A renormalized lower bound for a spin-½ chain with XYY, YZY, YY and X terms

Each site n ∈ ℤ has a spin ½, with Pauli matrices Xₙ, Yₙ, Zₙ, and

H = Σₙ [XₙYₙ₊₁Yₙ₊₂ + 0.5 (YₙZₙ₊₁Yₙ₊₂ + Xₙ) − 0.5 YₙYₙ₊₁].

Bound the ground-state energy per site, e, by consistent marginals that a matrix-product tensor compresses.

Bounds are rounded outwards (lower ones down, upper ones up). Gaps come from the printed numbers.

Take the matrix-product state with A(↑) = [[9, 3], [−3, −1]] and A(↓) = [[−7, 6], [−6, −5]]. On the entries 11, 12, 22 of a symmetric M, its transfer map M → ΣAMAᵀ is [[130, −30, 45], [15, −19, −33], [45, 66, 26]], with leading eigenvalue 146.70. Contracting with the left and right fixed points [[0.724, −0.011], [−0.011, 0.276]] and [[0.724, 0.011], [0.011, 0.276]] (shown rounded) gives ⟨XₙYₙ₊₁Yₙ₊₂⟩ = −0.4459, ⟨YₙZₙ₊₁Yₙ₊₂⟩ = −0.2464, ⟨YₙYₙ₊₁⟩ = 0.5092 and ⟨Xₙ⟩ = −0.5639, so e ≤ −1.1056. Bond dimension χ = 48 gives e ≤ −1.12159. The best product state found has −1.03485, which puts the correlation energy at about 0.08674. Gaps to −1.12159, in brackets below, are fractions of that.

Minimizing the energy over density matrices of a window whose left and right marginals agree gives e ≥ −1.458 on 3 sites (388%), −1.190 on 4 (79%), −1.135 on 5 (15%), −1.1301 on 6 (9.8%) and −1.1295 on 7 (9.1%), the last in 2 s.

Beyond six sites, keep only ω = (1⊗W⊗1)ρ(1⊗W⊗1)ᵀ, of side 4χ², where W sends the inner spins to the product of their matrices: ↑↑ → [[72, 24], [−24, −8]], ↑↓ → [[−81, 39], [27, −13]], ↓↑ → [[−81, −27], [−39, −13]], ↓↓ → [[13, −72], [72, −11]], and so on. If R and L multiply in one more spin's matrix on the right and on the left, the next length's ω′ ⪰ 0 has tr_right ω′ = (1⊗R)ω(1⊗R)ᵀ and tr_left ω′ = (L⊗1)ω(L⊗1)ᵀ. The true state meets all these conditions whatever the tensor, so each entry below is a lower bound on e. A column ends when it stalls, closes the gap or reaches a preset length.

sites | side of ρ | the tensor above | a χ = 3 tensor with energy −1.111 | a χ = 4 tensor with energy −1.1180
8 | 256 | −1.1278 (7.2%), 0.2 s | −1.1276 (6.9%), 0.7 s | −1.1275 (6.8%), 4 s
12 | 4096 | −1.1259 (5.0%), 0.3 s | −1.1246 (3.5%), 1 s | −1.1241 (2.9%), 13 s
16 | 65536 | −1.1256 (4.6%), 0.5 s | −1.1236 (2.3%), 2 s | −1.1230 (1.6%), 24 s
24 | 2²⁴ | −1.1255 (4.5%), 0.8 s | −1.1231 (1.7%), 4 s | −1.12231 (0.83%), 59 s
32 | 2³² | not run | −1.1229 (1.5%), 7 s | not run

Compression leaves a gap of 0.00072 at best in this table, 11 times smaller than the 0.00791 of seven full sites. A random χ = 2 tensor gives −1.1284 (7.9%) on 12 sites. Altogether −1.12231 ≤ e ≤ −1.12159. The lower bound comes from the table's entry for 24 sites and χ = 4, and the upper from the state with χ = 48, by separate certificates that are not printed.

uncertified mean | optimum on 24 sites, χ = 4 | a trial state of large χ
XₙYₙ₊₁Yₙ₊₂ | −0.4379 | −0.4387
YₙZₙ₊₁Yₙ₊₂ | −0.2858 | −0.2834
YₙYₙ₊₁ | 0.5352 | 0.5318
Xₙ | −0.5478 | −0.5507